Free energy of the Ising ferromagnet on a two-dimensional net with coordination 4 and 6

The infinite net has sites A, B, C and D in each cell (x,y). The bonds are A–A(0,1), A–C, A–C(0,−1), A–D, A–D(0,−1), B–B(0,1), B–C(1,0), B–C(1,−1), B–D, B–D(0,−1), D–D(0,1) and their translates, where a bare letter means cell 0. Each site has a spin + or −, and δᵢⱼ is 1 for equal spins and 0 otherwise. The Boltzmann weight has a factor (3/2)^δᵢⱼ for each bond. Up to a shift of the energy's zero, that is H = −ΣJσᵢσⱼ with βJ = 0.203. Z sums these weights on a box of N sites with free boundaries. Bound p = lim (ln Z)/N, which is −βf per site.

Bounds are rounded outwards (lower ones down, upper ones up). Gaps and percentages come from the printed numbers.

Give the states +, − independent probabilities (1/5, 4/5) on A, B and D; (2/7, 5/7) on C. By Gibbs–Bogoliubov, p is at least any state's entropy plus its mean log weight, here 0.5249 + 1.8186 ln(3/2), so p ≥ 1.2622.

Order the sites by y, then x, then letter, and write the weight as a product of one factor W per site, which depends on that site and on a few earlier ones, its shield. Summing over the last site turns its W into a number R(shield), and so on backwards, so each site multiplies Z by between min R and max R. Moving a positive factor from some sites in one W to their translates in another leaves p unchanged, and can make R more even. Each site is numbered 0, and its shield 1, 2, … is the first k of its list, but always includes those before the semicolon, with which it interacts.
A: D(0,−1), C(0,−1), A(0,−1); B(−1,0), D(−1,0), C(1,−1), B(0,−1), D(1,−1), A(1,−1), C(−1,0)
B: C(1,−1), D(0,−1), B(0,−1); A, D(1,−1), A(1,−1), B(−1,0), D(−1,0), C(2,−1), B(1,−1)
C: A, B(−1,0); D(−1,0), B, D(0,−1), C(−1,0), A(−1,0), D(1,−1), D(−2,0), A(1,−1)
D: B, A, D(0,−1); C, D(1,−1), D(−1,0), B(−1,0), A(1,−1), C(1,−1), C(2,−1)
Shield states are listed up to reversing all spins.

With nothing moved, only the sites that interact with site 0 matter.
A: W = (3/2)^(δ₀₁ + δ₀₂ + δ₀₃), so R(+++) = 27/8 + 1 = 35/8, R(++−) = R(+−+) = R(+−−) = 9/4 + 3/2 = 15/4.
B: W = (3/2)^(δ₀₁ + δ₀₂ + δ₀₃), so R(+++) = 27/8 + 1 = 35/8, R(++−) = R(+−+) = R(+−−) = 9/4 + 3/2 = 15/4.
C: W = (3/2)^(δ₀₁ + δ₀₂), so R(++) = 9/4 + 1 = 13/4, R(+−) = 2×3/2 = 3.
D: W = (3/2)^(δ₀₁ + δ₀₂ + δ₀₃), so R(+++) = 27/8 + 1 = 35/8, R(++−) = R(+−+) = R(+−−) = 9/4 + 3/2 = 15/4.
Hence 15/4 × 15/4 × 3 × 15/4 ≤ e^(4p) ≤ 35/8 × 35/8 × 13/4 × 35/8, and 1.265 ≤ p ≤ 1.402.

At k = 2, move factors from 2,3 of A to 0,1 of C; 1,3 of A to 0,2 of D; 1,3 of B to 0,2 of C; 2,3 of B to 0,1 of D; 2,3 of D to 0,1 of A and 1,3 of D to 0,2 of B.
A: W = (3/2)^(δ₀₁ + δ₀₂ + δ₀₃) · (12/13)^δ₂₃ · (10/11)^(−δ₀₁ + δ₁₃), so R(+++) = 81/26 + 120/143 = 87/22, R(++−) = 99/40 + 3/2 = 159/40, R(+−+) = 9/4 + 15/11 = 159/44, R(+−−) = 99/65 + 27/13 = 18/5.
B: W = (3/2)^(δ₀₁ + δ₀₂ + δ₀₃) · (12/13)^δ₁₃ · (10/11)^(−δ₀₂ + δ₂₃), so R(+++) = 81/26 + 120/143 = 87/22, R(++−) = 99/40 + 3/2 = 159/40, R(+−+) = 27/13 + 99/65 = 18/5, R(+−−) = 15/11 + 9/4 = 159/44.
C: W = (3/2)^(δ₀₁ + δ₀₂) · (13/12)^(δ₀₁ + δ₀₂), so R(++) = 169/64 + 1 = 233/64, R(+−) = 2×13/8 = 13/4.
D: W = (3/2)^(δ₀₁ + δ₀₂ + δ₀₃) · (11/10)^(δ₀₁ + δ₀₂ − δ₁₃ − δ₂₃), so R(+++) = 27/8 + 100/121 = 4067/968, R(++−) = 1089/400 + 3/2 = 1689/400, R(+−+) = R(+−−) = 9/4 + 3/2 = 15/4.
Hence 18/5 × 18/5 × 13/4 × 15/4 ≤ e^(4p) ≤ 159/40 × 159/40 × 233/64 × 1689/400, and 1.265 ≤ p ≤ 1.374.

At k = 4, move factors from 2,3 of A to 0,1 of C; 1,3 of A to 0,2 of D; 1,3 of B to 0,2 of C; 2,3 of B to 0,1 of D; 1,2 of C to 0,4 of A; 2,3 of D to 0,1 of A; 1,2 of D to 0,4 of B and 1,3 of D to 0,2 of B.
A: W = (3/2)^(δ₀₁ + δ₀₂ + δ₀₃) · (11/12)^δ₂₃ · (9/10)^δ₁₃ · (9/8)^δ₀₄ · (11/10)^δ₀₁, so R(++++) = 4.271, R(+++−) = 3.991, R(++−+) = 2.784 + 1.500 = 4.284, R(++−−) = 4.163, R(+−++) = 3.856, R(+−+−) = 2.2275 + 1.5188 ≈ 3.746, R(+−−+) = 3.764, R(+−−−) = 3.833.
B: W = (3/2)^(δ₀₁ + δ₀₂ + δ₀₃) · (11/12)^δ₁₃ · (9/10)^δ₂₃ · (9/8)^δ₀₄ · (11/10)^δ₀₂, so R(++++) = 4.271, R(+++−) = 3.991, R(++−+) = 2.784 + 1.500 = 4.284, R(++−−) = 4.163, R(+−++) = 3.833, R(+−+−) = 3.764, R(+−−+) = 1.5188 + 2.2275 ≈ 3.746, R(+−−−) = 3.856.
C: W = (3/2)^(δ₀₁ + δ₀₂) · (12/11)^(δ₀₁ + δ₀₂) · (8/9)^δ₁₂, so R(+−++) = R(+−+−) = R(+−−+) = R(+−−−) = 2×1.6364 ≈ 3.273, and otherwise R = 3.269.
D: W = (3/2)^(δ₀₁ + δ₀₂ + δ₀₃) · (10/9)^(δ₀₁ + δ₀₂) · (10/11)^(δ₁₃ + δ₂₃) · (8/9)^δ₁₂, so R(++++) = R(+++−) = 3.061 + 0.735 = 3.796, R(++−+) = R(++−−) = 2.469 + 1.333 = 3.802, and otherwise R = 3.788.
Hence, rounding outwards, 3.746 × 3.746 × 3.269 × 3.787 ≤ e^(4p) ≤ 4.285 × 4.285 × 3.273 × 3.803, and 1.289 ≤ p ≤ 1.358.

Next, arbitrary moved factors are optimized for each side separately, the lower one by a local search. The upper bound is then the Markov entropy decomposition, which replaces the entropy per site by that of a site given its shield. Gaps are relative to Δ = p − 1.2507, the gain over uniformly random states, which is 0.0733 at the midpoint of the best bounds.
k | shield states | p ≥ | p ≤ | gap/Δ | time
2 | 14 | 1.290 | 1.370 | 109% | 0.2 s
3 | 16 | 1.294 | 1.360 | 90% | 0.2 s
4 | 32 | 1.310 | 1.337 | 37% | 0.2 s
5 | 64 | 1.315 | 1.333 | 25% | 0.3 s
6 | 128 | 1.319 | 1.330 | 15% | 0.4 s
7 | 256 | 1.3213 | 1.3265 | 7.1% | 0.6 s
8 | 512 | 1.3223 | 1.3258 | 4.8% | 1 s
9 | 1,024 | 1.3230 | 1.3250 | 2.7% | 3 s
10 | 2,048 | 1.3233 | 1.3247 | 1.9% | 11 s

The Bethe approximation, 1.3068, lies 23% of Δ below the best lower bound. At k = 8, the upper bound is 1.402 with nothing moved, no better with one-site factors, 1.3263 with pairs, no better with triples and 1.3258 with four-site factors, as with all factors.

The local distribution that attains the k = 10 upper bound has, uncertified, ⟨δᵢⱼ⟩ = 0.656, against 0.661 in the product state. With the weight (3/2)^(δᵢⱼ) changed to w^(δᵢⱼ), w = 10/7 gives p ≤ 1.2386 and w = 63/40 gives p ≤ 1.4149. As p is convex in ln w, with slope (11/4)⟨δᵢⱼ⟩, chords to p ≥ 1.3233 prove 0.631 ≤ ⟨δᵢⱼ⟩ ≤ 0.683, averaged over bonds. For the entropy s = p − (11/4)⟨δᵢⱼ⟩ ln(3/2) that means 0.561 ≤ s ≤ 0.622, out of ln 2 = 0.693.